Bazley's bounds for two particles on a sphere around a magnetic monopole, with Rydberg-dressed repulsion

Two charged particles on a sphere that is pierced evenly by one flux quantum have H = ½(π₁² + π₂²) + V, with V = 10/(1 + r⁶) along the chord r, for unit radius. The π are kinetic momenta, every Landau level is kept, and there is no Zeeman term. E is the lowest level with total angular momentum 0, whose states are spatially antisymmetric.

Bounds are rounded outwards (lower ones down, upper ones up). Gaps come from the printed numbers.

Write the state as f(r) times the free state in the lowest Landau level. On f, H = 1/2 + K + V, and means ⟨…⟩ have the weight r³ on [0, 2]. Here Krᵏ = ¼k(k + 4) rᵏ − k(k + 2) rᵏ⁻², so Kr² = −8 + 3r². ⟨Krᵏ⟩ = 0 gives ⟨r²⟩ = 8/3, ⟨r⁴⟩ = 8, ⟨r⁶⟩ = 128/5, ⟨r⁸⟩ = 256/3 and ⟨r¹⁰⟩ = 2048/7.

K has eigenfunctions f₀ = 1 and f₁ = 1 − (3/8)r², at 0 and 3, and ⟨f₁²⟩ = ⟨1 − (3/4)r² + (9/64)r⁴⟩ = 1 − 2 + 9/8 = 1/8. If P projects on the first n, Schwarz's inequality gives Bazley's V ≥ P(PV⁻¹P)⁻¹P. K plus this smaller operator is an n × n matrix with all other levels untouched, so its levels are lower bounds. V⁻¹ = (1 + r⁶)/10 needs
⟨f₀|1 + r⁶|f₀⟩ = ⟨1 + r⁶⟩ = 1 + 128/5 = 133/5
⟨f₀|1 + r⁶|f₁⟩ = ⟨1 − (3/8)r² + r⁶ − (3/8)r⁸⟩ = 1 − 1 + 128/5 − 32 = −32/5
⟨f₁|1 + r⁶|f₁⟩ = ⟨1 − (3/4)r² + (9/64)r⁴ + r⁶ − (3/4)r⁸ + (9/64)r¹⁰⟩ = 803/280.
Normalized, V⁻¹ ≈ [[2.660, −1.810], [−1.810, 2.294]], which is inverted before rounding.
n = 1 gives the level 10/(133/5) ≈ 0.376 < 3, so E − 1/2 ≥ 0.375.
For n = 2, inverting and adding K gives [[0.812, 0.641], [0.641, 3.941]], with lowest eigenvalue 2.3765 − √(1.5645² + 0.641²) ≈ 0.686 < 8, so E − 1/2 ≥ 0.685.

Rayleigh–Ritz in the same functions gives upper bounds. Here are the bounds on E − 1/2, with gaps relative to V's shift of this level, about 0.746.
n | lower | upper | gap
1 | 0.375 | 1.201 | 111%
2 | 0.685 | 0.754 | 9.2%
4 | 0.7424 | 0.7469 | 0.60%
8 | 0.746245 | 0.746299 | 0.0072%
16 | 0.7462965737 | 0.7462965817 | 1.1×10⁻⁶%
Inner projections and Rayleigh–Ritz on 16 powers of r, odd ones included (0.14 s), give 0.7462965740 ≤ E − 1/2 ≤ 0.7462965817. Altogether 1.2462965740 ≤ E ≤ 1.2462965817.